Glauber dynamics of the three-state Potts model on the kagome lattice

Every site of the kagome lattice (each site has 4 neighbours) has a colour a, b or c. A configuration's weight has a factor 2/3 per bond with equal colours and 2 per a. At rate 1 each site is redrawn given the rest. Bound the generator's least nonzero decay rate Δ, for all large periodic systems whose sides are multiples of 6 cells.

All bounds and ranges are rounded outwards (lower limits down, upper ones up). The percentage width comes from the printed bounds.

Dobrushin's bound. A one-site difference between two coupled copies heals at rate 1. It spreads to a neighbour no faster than its influence, the total variation by which it changes that neighbour's law. So Δ ≥ 1 − Σ influence. Throughout, outside neighbours are treated as independent, even if shared or adjacent, which only adds cases. A site's law, as one neighbour (the partner) changes, with one row for each value of its odds, up to symmetry:
other neighbours | odds a:b:c without the partner | odds if the partner is a, b, c | influence
aaa | 16:27:27 | 32:81:81, 16:18:27, 16:27:18 | 9/61
aab | 8:6:9 | 16:18:27, 8:4:9, 4:3:3 | 87/610
abc | 2:1:1 | 4:3:3, 6:2:3, 6:3:2 | 8/55
abb | 12:4:9 | 8:4:9, 36:8:27, 6:2:3 | 38/231
bbc | 9:2:3 | 6:2:3, 27:4:9, 9:2:2 | 21/143
bbb | 54:8:27 | 36:8:27, 162:16:81, 27:4:9 | 477/2840
With the largest influences rounded up, 1 − (4·0.168) gives Δ ≥ 0.328.

Pairs. Minus the generator is a sum H of projectors hₓ = 1 − (conditional average over site x), which commute unless adjacent, so H² ≥ H + Σ{h,h′} over bonds. Also {h,h′} ≥ −c(h + h′), with c the two sites' maximal correlation given the rest. The largest distinct values:
their odds without each other | joint weights | c²
8:6:9, 12:4:9 | [[32,16,36], [36,8,27], [54,18,27]] | 0.02243
8:6:9, 54:8:27 | [[144,32,108], [162,16,81], [243,36,81]] | 0.02265
12:4:9, 12:4:9 | [[144,72,162], [72,16,54], [162,54,81]] | 0.02588
12:4:9, 54:8:27 | [[648,144,486], [324,32,162], [729,108,243]] | 0.02621
54:8:27, 54:8:27 | [[2916,648,2187], [648,64,324], [2187,324,729]] | 0.02654
54:8:27, 9:2:3 | [[972,324,486], [216,32,72], [729,162,162]] | 0.02249
So c ≤ 0.163. Then 1 − (4·0.163) gives Δ ≥ 0.348.

The coefficient of h may depend on the other sites, which h leaves alone. An exact check shows {h,h′} + ah + a′h′ ≥ 0 with these a, listed by the site's odds without its partner, for partner a, b, c:
16:27:27 → 0.15, 0.15, 0.15; 54:8:27 → 0.16, 0.15, 0.19; 54:27:8 → 0.16, 0.19, 0.15; 8:6:9 → 0.15, 0.15, 0.14; 8:9:6 → 0.15, 0.14, 0.15; 12:4:9 → 0.16, 0.15, 0.19; 12:9:4 → 0.16, 0.19, 0.15; 9:2:3 → 0.15, 0.14, 0.15; 9:3:2 → 0.15, 0.15, 0.14; 2:1:1 → 0.17, 0.14, 0.14
Over its bonds, a site's a add up, for example, to 0.15 + 3·0.15 = 0.6 amid aaab; 0.15 + 3·0.15 = 0.6 amid aaac; 2·0.15 + 2·0.16 = 0.62 amid aabb; 0.14 + 0.14 + 2·0.17 = 0.62 amid aabc; 2·0.15 + 2·0.16 = 0.62 amid aacc; 0.19 + 0.15 + 2·0.14 = 0.62 amid abbc; 0.19 + 0.15 + 2·0.14 = 0.62 amid abcc. The largest possible sum is 0.62, so Δ ≥ 0.38.

Clusters. A semidefinite program shares the products in H² among the bonds and the connected sets of k sites, so that each set's Σb{h,h′} + Σah is ≥ 0 for every boundary. Then Δ ≥ 1 − Σa, summed over the sets that contain a site.
k | shapes | boundary cases | Δ ≥ (each a constant) | Δ ≥ (each a depends on the neighbours) | unknowns in the latter | seconds
2 | 1 | 55 | 0.348 | 0.411 | 30 | 0.06
3 | 2 | 441 | 0.681 | 0.704 | 135 | 8
Without the positive products of non-neighbours, k = 3 gives 0.704.

Upper bound. Δ ≤ ⟨H²⟩/⟨H⟩ for any test function. Take Σεₓuₓ, with u = 1, 0, 0 on a, b, c and ε having phases in multiples of π/3 whose differences have mean cosine −1/2 (averaging over the pattern's symmetric images gives every such bond that mean). With dₓ = hₓuₓ, the ratio is 1 + 2Σ_bonds Re(ε*ε′)⟨dd′⟩/Σ_sites |ε|²⟨d²⟩. Each average lies between its extremes over all boundary conditions of a surrounding patch:
patch | ⟨d²⟩ | ⟨dd′⟩ | Δ ≤
7 sites (0.02 s) | 0.22 to 0.235 | 0.0289 to 0.0329 | 0.755
10 sites (0.07 s) | 0.223 to 0.233 | 0.0297 to 0.0324 | 0.746
12 sites (0.5 s) | 0.225 to 0.232 | 0.0299 to 0.0322 | 0.743
Per cell, the last is 1 + (−6·0.0299)/(3·0.232). So 0.704 ≤ Δ ≤ 0.743, a width of 5.2% of the upper bound.